Barta bounds for the 4fπ level of He⁺ beside an antiproton at R = 5

An electron in ℝ³ has H = −½Δ − 2/r_A + 1/r_B in atomic units, with A and B fixed 5 apart. With ξ = (r_A+r_B)/5 and η = (r_B−r_A)/5, 4fπ is ρe^(iφ)f(ξ)g(η), in cylindrical ρ and φ, where f has no node and g has 2 nodes. We enclose its energy E without any integral.

Bounds are rounded outwards (lower ones down, upper ones up). Gaps come from the printed bounds.

For E = −(2/25)p², 2r_Ar_B(H−E) acts on fg as the sum of
X = −(ξ²−1)∂² − 4ξ∂ + p²(ξ²−1) − 5ξ and Y = −(1−η²)∂² + 4η∂ + p²(1−η²) − 15η.
X's lowest eigenvalue α and Y's third β grow with p and cancel at 4fπ, so α + β ≥ 0 at some p proves E ≥ −(2/25)p². Barta's inequality, applied between the nodes, keeps them within the ranges of Xf/f and Yg/g for trial functions with the right numbers of nodes. These ratios have poles unless Xf and Yg vanish at the nodes.

From below, take p = 0.61, t = (ξ−1)/(ξ+1) in [0,1), and f = (ξ+1)^(2.099) e^(−0.61ξ)h(t). Then Xf/f has the term (1.22×4.099 − 5)ξ ≥ 0.00078, and the rest is −6.7588 − 6.5048t − [t(1−t)²h″ + (2 − 0.242t − 4.198t²)h′]/h. Put h = exp(∫v dt) with v = 1.023. That makes the rest
−8.8048 − 7.3038t + 6.3876t² − 1.0465t³,
whose turning and end values are −8.8048 at t = 0, −11.1470 at 0.69 and −10.7675 at 1. Adding the ξ term's 0.00078, α ≥ −11.147.
Put g = (η−0.112)(η−0.739)exp(∫v dη) with v = ℓ + (η−0.112)(η−0.739)(0.091 − 0.039η), where ℓ ≈ 1.8504 − 0.2556η has the least degree that makes Yg vanish at 0.112 and 0.739. Then Yg/g = 0.3721 − 15η − 0.3721η² − (1−η²)(3.1155 − 1.0011η + 0.4575η² − 0.2284η³ + 0.0417η⁴ − 0.0097η⁵ + 0.0015η⁶) + 4η(1.8579 − 0.3363η + 0.1242η² − 0.039η³) − (−14.0410 − 6.5361η + 1.0213η² − 0.4304η³ + 0.156η⁴), the last bracket coming from differentiating the factor (η−0.112)(η−0.739). That is
11.2976 − 0.0312η − 0.0805η² + 0.1544η³ + 0.1039η⁴ − 0.2188η⁵ + 0.0401η⁶ − 0.0097η⁷ + 0.0015η⁸,
whose turning and end values are 11.4678 at η = −1, 11.2863 at −0.57, 11.3000 at −0.14, 11.2813 at 0.55, 11.2815 at 0.68 and 11.2574 at 1. So β ≥ 11.257, α + β ≥ 0.11, and E ≥ −(2/25)(0.61)² ≥ −0.02977. Here and below, coefficients are shown rounded, but each step and value uses the exact ones.

From above, take p = 0.55, and f = (ξ+1)^(2.54) e^(−0.55ξ)h(t). Then Xf/f has the term (1.1×4.54 − 5)ξ ≤ −0.006, and the rest is −7.874 − 8.992t − [t(1−t)²h″ + (2 + 0.88t − 5.08t²)h′]/h. Put h = exp(∫v dt) with v = 2.1. That makes the rest
−12.074 − 15.250t + 19.488t² − 4.41t³,
whose turning and end values are −12.074 at t = 0, −15.395 at 0.46 and −12.246 at 1. Adding the ξ term's −0.006, α ≤ −12.08.
Put g = (η−0.11)(η−0.74)exp(∫v dη) with v = ℓ + (η−0.11)(η−0.74)(0.1 − 0.1η), where ℓ ≈ 1.832 − 0.200η has the least degree that makes Yg vanish at 0.11 and 0.74. Then Yg/g = 0.303 − 15η − 0.303η² − (1−η²)(3.093 − 0.708η + 0.467η² − 0.476η³ + 0.093η⁴ − 0.037η⁵ + 0.01η⁶) + 4η(1.840 − 0.293η + 0.185η² − 0.1η³) − (−13.860 − 6.418η + 0.569η² − 0.57η³ + 0.4η⁴)
= 11.069 − 0.513η + 0.583η² + 1.078η³ − 0.426η⁴ − 0.439η⁵ + 0.083η⁶ − 0.037η⁷ + 0.01η⁸,
whose turning and end values are 11.230 at η = −1, 11.338 at −0.61, 10.991 at 0.27 and 11.408 at 1. So β ≤ 11.41, α + β ≤ −0.67, and E ≤ −(2/25)(0.55)² ≤ −0.0242.

At p = 0.61, α's floor −11.147 becomes −13.27 without the coefficient 1.023. At p = 0.61, β's floor 11.257 becomes 9.02 with the node 0.112 at 0.062, 7.05 with the node 0.112 at 0.162, 3.67 with the node 0.739 at 0.689, 5.04 with the node 0.739 at 0.789, 11.08 without the coefficient 0.091 and 11.253 without the coefficient −0.039. Without (ξ+1)^(2.099), Xf/f would fall like −2.56ξ and give no bound.

Tuning p, the nodes and the polynomials in the two exponents, of the listed degrees in t and η, gives these bounds on E. It starts from a fit to the finite-difference results below. The slack is how far the floors lie under α and β at the true p.
degrees | lower | upper | gap/(−E) | slack under α, β | time
0, 2 | −0.0343 | −0.0132 | 72% | 2, 0.2 | 90 ms
0, 3 | −0.0340 | −0.0139 | 68% | 2, 0.03 | 0.1 s
1, 4 | −0.0295 | −0.0259 | 12% | 0.05, 0.009 | 0.1 s
1, 5 | −0.0295 | −0.0259 | 12% | 0.05, 0.002 | 0.1 s
2, 6 | −0.02940 | −0.02926 | 0.48% | 0.01, 0.0006 | 0.1 s
3, 8 | −0.029374 | −0.029346 | 0.095% | 0.001, 4×10⁻⁵ | 0.1 s
4, 10 | −0.0293726 | −0.0293700 | 0.0089% | 0.0003, 2×10⁻⁶ | 0.2 s

Finite differences, uncertified, give E ≈ −0.0293719 and α = −β ≈ −11.29, with g vanishing at η ≈ 0.112 and 0.739.